Kerr modes with pair hopping on a graph of five sites and five bonds

The a are boson annihilation operators, with no limit on the numbers n = a†a. Enclose the lowest eigenvalue E₀ of
  (a) H = −4a₁†a₁ − 4a₂†a₂ − 2a₃†a₃ − 4a₄†a₄ + 9a₁†²a₁² + 9a₂†²a₂² + 8a₃†²a₃² + 9a₄†²a₄² + 7a₅†²a₅² − (12a₁² + 12a₂² + 4a₃² + 12a₄² + 12a₅² + a₂†²a₁² + a₃†²a₁² + a₃†²a₂² + a₄†²a₃² + 2a₅†²a₄² + h.c.)
  (b) H = −4a₁†a₁ − 4a₂†a₂ − 4a₃†a₃ − 8a₄†a₄ − 2a₅†a₅ + 7a₁†²a₁² + 7a₂†²a₂² + 9a₃†²a₃² + 9a₄†²a₄² + 7a₅†²a₅² − (3a₁² + 3a₂² + 8a₃² + 3a₄² + 8a₅² + a₂†²a₁² + a₃†²a₁² + a₃†²a₂² + 2a₄†²a₃² + a₅†²a₄² + h.c.)
  (c) H = −2a₁†a₁ − 2a₂†a₂ − 2a₃†a₃ + 6a₄†a₄ − 8a₅†a₅ + 9a₁†²a₁² + 9a₂†²a₂² + 7a₃†²a₃² + 8a₄†²a₄² + 9a₅†²a₅² − (12a₁² + 12a₂² + 12a₃² + 4a₄² + 4a₅² + 2a₂†²a₁² + a₃†²a₁² + a₃†²a₂² + a₄†²a₃² + 2a₅†²a₄² + h.c.)

Bounds are rounded outwards (lower ones down, upper ones up). Percentages come from the rounded numbers as printed.

(a) With |A|² = A†A, put each term that changes the n's into a square:
  |a₁² − a₂²|² = a₁†²a₁² + a₂†²a₂² − (a₂†²a₁² + h.c.)
  |a₁² − a₃²|² = a₁†²a₁² + a₃†²a₃² − (a₃†²a₁² + h.c.)
  (1/6)|2a₂² − 3a₃²|² = (2/3)a₂†²a₂² + (3/2)a₃†²a₃² − (a₃†²a₂² + h.c.)
  (1/6)|3a₃² − 2a₄²|² = (3/2)a₃†²a₃² + (2/3)a₄†²a₄² − (a₄†²a₃² + h.c.)
  (1/10)|5a₄² − 4a₅²|² = (5/2)a₄†²a₄² + (8/5)a₅†²a₅² − (2a₅†²a₄² + h.c.)
  6|−2 + a₁²|² = 24 + 6a₁†²a₁² − (12a₁² + h.c.)
  6|−2 + a₂²|² = 24 + 6a₂†²a₂² − (12a₂² + h.c.)
  (1/3)|−4 + 3a₃²|² = 16/3 + 3a₃†²a₃² − (4a₃² + h.c.)
  (6/5)|−5 + 2a₄²|² = 30 + (24/5)a₄†²a₄² − (12a₄² + h.c.)
  (1/3)|−9 + 4a₅²|² = 27 + (16/3)a₅†²a₅² − (12a₅² + h.c.)
Since a†²a² = n(n − 1), what is left is −331/3 and a function of each whole number n:
  n₁(n₁ − 1) − 4n₁ ≥ −6, at n₁ = 2
  (4/3)n₂(n₂ − 1) − 4n₂ ≥ −16/3, at n₂ = 2
  n₃(n₃ − 1) − 2n₃ ≥ −2, at n₃ = 1
  (31/30)n₄(n₄ − 1) − 4n₄ ≥ −89/15, at n₄ = 2
  (1/15)n₅(n₅ − 1) ≥ 0, at n₅ = 0
The squares are nonnegative, so adding all this gives E₀ ≥ −648/5 = −129.6.

For an upper bound, take coherent states with α = (1.4, 1.4, 1.2, 1.4, 1.6), which replace each a and a† by its α. Then ⟨H⟩ = −4·1.96 − 4·1.96 − 2·1.44 − 4·1.96 + 9·3.8416 + 9·3.8416 + 8·2.0736 + 9·3.8416 + 7·6.5536 − 24·1.96 − 24·1.96 − 8·1.44 − 24·1.96 − 24·2.56 − 2·3.8416 − 2·2.8224 − 2·2.8224 − 2·2.8224 − 4·5.0176 = −118.9808.

Hence −129.6 ≤ E₀ ≤ −118.9808, a gap of 8.9% of the trial energy's depth below the vacuum (at 0).

(b) Take
  (1/12)|4a₁² − 3a₂²|² = (4/3)a₁†²a₁² + (3/4)a₂†²a₂² − (a₂†²a₁² + h.c.)
  (1/12)|4a₁² − 3a₃²|² = (4/3)a₁†²a₁² + (3/4)a₃†²a₃² − (a₃†²a₁² + h.c.)
  (1/12)|4a₂² − 3a₃²|² = (4/3)a₂†²a₂² + (3/4)a₃†²a₃² − (a₃†²a₂² + h.c.)
  (1/10)|4a₃² − 5a₄²|² = (8/5)a₃†²a₃² + (5/2)a₄†²a₄² − (2a₄†²a₃² + h.c.)
  |a₄² − a₅²|² = a₄†²a₄² + a₅†²a₅² − (a₅†²a₄² + h.c.)
  (3/20)|−5 + 4a₁²|² = 15/4 + (12/5)a₁†²a₁² − (3a₁² + h.c.)
  3|−1 + a₂²|² = 3 + 3a₂†²a₂² − (3a₂² + h.c.)
  (8/15)|−5 + 3a₃²|² = 40/3 + (24/5)a₃†²a₃² − (8a₃² + h.c.)
  (1/2)|−3 + 2a₄²|² = 9/2 + 2a₄†²a₄² − (3a₄² + h.c.)
  (4/3)|−3 + 2a₅²|² = 12 + (16/3)a₅†²a₅² − (8a₅² + h.c.)
What is left is −439/12 and
  (29/15)n₁(n₁ − 1) − 4n₁ ≥ −62/15, at n₁ = 2
  (23/12)n₂(n₂ − 1) − 4n₂ ≥ −25/6, at n₂ = 2
  (11/10)n₃(n₃ − 1) − 4n₃ ≥ −29/5, at n₃ = 2
  (7/2)n₄(n₄ − 1) − 8n₄ ≥ −9, at n₄ = 2
  (2/3)n₅(n₅ − 1) − 2n₅ ≥ −8/3, at n₅ = 2
So E₀ ≥ −62.35.

For an upper bound, take coherent states with α = (1, 1, 1.2, 1.2, 1.2). Then ⟨H⟩ = −4 − 4 − 4·1.44 − 8·1.44 − 2·1.44 + 7 + 7 + 9·2.0736 + 9·2.0736 + 7·2.0736 − 6 − 6 − 16·1.44 − 6·1.44 − 16·1.44 − 2 − 2·1.44 − 2·1.44 − 4·2.0736 − 2·2.0736 = −49.2416.

Hence −62.35 ≤ E₀ ≤ −49.2416, a gap of 27% of the trial energy's depth below the vacuum (at 0).

(c) Take
  2|a₁² − a₂²|² = 2a₁†²a₁² + 2a₂†²a₂² − (2a₂†²a₁² + h.c.)
  (1/6)|3a₁² − 2a₃²|² = (3/2)a₁†²a₁² + (2/3)a₃†²a₃² − (a₃†²a₁² + h.c.)
  (1/6)|3a₂² − 2a₃²|² = (3/2)a₂†²a₂² + (2/3)a₃†²a₃² − (a₃†²a₂² + h.c.)
  (1/2)|a₃² − 2a₄²|² = (1/2)a₃†²a₃² + 2a₄†²a₄² − (a₄†²a₃² + h.c.)
  (1/6)|4a₄² − 3a₅²|² = (8/3)a₄†²a₄² + (3/2)a₅†²a₅² − (2a₅†²a₄² + h.c.)
  (4/7)|−7 + 3a₁²|² = 28 + (36/7)a₁†²a₁² − (12a₁² + h.c.)
  (4/7)|−7 + 3a₂²|² = 28 + (36/7)a₂†²a₂² − (12a₂² + h.c.)
  (6/5)|−5 + 2a₃²|² = 30 + (24/5)a₃†²a₃² − (12a₃² + h.c.)
  (1/5)|−5 + 4a₄²|² = 5 + (16/5)a₄†²a₄² − (4a₄² + h.c.)
  4|−1 + a₅²|² = 4 + 4a₅†²a₅² − (4a₅² + h.c.)
What is left is −95 and
  (5/14)n₁(n₁ − 1) − 2n₁ ≥ −27/7, at n₁ = 3
  (5/14)n₂(n₂ − 1) − 2n₂ ≥ −27/7, at n₂ = 3
  (11/30)n₃(n₃ − 1) − 2n₃ ≥ −19/5, at n₃ = 3
  (2/15)n₄(n₄ − 1) + 6n₄ ≥ 0, at n₄ = 0
  (7/2)n₅(n₅ − 1) − 8n₅ ≥ −9, at n₅ = 2
So E₀ ≥ −4043/35 ≥ −115.5143.

For an upper bound, take coherent states with α = (1.4, 1.4, 1.6, 0.8, 1). Then ⟨H⟩ = −2·1.96 − 2·1.96 − 2·2.56 + 6·0.64 − 8 + 9·3.8416 + 9·3.8416 + 7·6.5536 + 8·0.4096 + 9 − 24·1.96 − 24·1.96 − 24·2.56 − 8·0.64 − 8 − 4·3.8416 − 2·5.0176 − 2·5.0176 − 2·1.6384 − 4·0.64 = −99.7328.

Hence −115.5143 ≤ E₀ ≤ −99.7328, a gap of 16% of the trial energy's depth below the vacuum (at 0).